Inner projections for two particles on a 3-sphere, with dipolar repulsion

Two spin-½ fermions on the surface of a 3-sphere in ℝ⁴ have H = −½(∇₁² + ∇₂²) + V, with V = 2/r³ along the chord r, for unit radius. E is the lowest level of symmetry ³Pᵉ, whose states are functions of r times x₁y₂ − x₂y₁.

Bounds are rounded outwards (lower ones down, upper ones up). Gaps come from the printed numbers.

Write the state as f(r) times the free state with orbital momenta 1 and 1. On f, H = 3 + K + V, and means ⟨…⟩ have the weight r⁴(4 − r²)^(3/2) on [0, 2]. Here Krᵏ = ¼k(k + 8) rᵏ − k(k + 3) rᵏ⁻², so Kr = −4/r + (9/4)r and Kr² = −10 + 5r². Its levels are 0, 5, 12, … ⟨Krᵏ⟩ = 0 and ⟨r⟩ = μ = (4096/945)/π ≈ 1.379680 give ⟨r⁻¹⟩ = (9/16)μ, ⟨r²⟩ = 2, ⟨r³⟩ = (24/11)μ, ⟨r⁴⟩ = 14/3, ⟨r⁵⟩ = (768/143)μ, ⟨r⁶⟩ = 12 and ⟨r⁷⟩ = (2048/143)μ.

Schwarz's inequality gives V ≥ |g⟩⟨g|/⟨g²/V⟩ for any g. Choosing g = (K − ε)f makes this weaker repulsion solvable: it lifts as many of K's levels above ε as the quadratic form G = ⟨fg⟩ + ⟨g²/V⟩ has negative directions. Try f = 1, with Kf = 0 and 1/V = r³/2:
⟨r³f²⟩ = ⟨r³⟩ = (24/11)μ.
So G ≈ 1.5051ε² − ε, negative from 0 to 0.664. Hence E − 3 ≥ 0.664.

At ε = 1.004, one level must be lifted:
f = 1 + 44r − 6.9r²
g = −176/r + 67.996 + 54.824r − 27.5724r²
⟨fg⟩ ≈ ⟨−176/r − 7676.004 + 4261.048r + 1915.511r² − 1591.471r³ + 190.2496r⁴⟩ ≈ −2005.52
⟨g²/V⟩ ≈ ⟨15488r − 11967.3r² − 7337.296r³ + 8580.555r⁴ − 371.9774r⁵ − 1511.629r⁶ + 380.1186r⁷⟩ ≈ 2004.75.
G ≈ −0.77 < 0, so E − 3 ≥ 1.004. Bazley's projection on 1, 2, 4, 8 and 16 of K's eigenfunctions gives 0.664, 0.895, 0.990, 1.00651 and 1.0074000.

Building f from the first n of 1, r, r², …, with Rayleigh–Ritz in the same, encloses E − 3. Gaps are relative to V's shift of this level, about 1.01.
n | lower | upper | gap | time
2 | 0.975 | 1.019 | 4.4% | 7 ms
3 | 1.0043 | 1.0080 | 0.37% | 9 ms
4 | 1.00718 | 1.00752 | 0.034% | 20 ms
6 | 1.007364 | 1.007462 | 0.0097% | 20 ms
8 | 1.007392 | 1.007412 | 0.0020% | 30 ms
12 | 1.00740532 | 1.00740549 | 1.7×10⁻⁵% | 70 ms
16 | 1.007405371 | 1.007405396 | 2.5×10⁻⁶% | 0.12 s
So 4.007405371 ≤ E ≤ 4.007405396.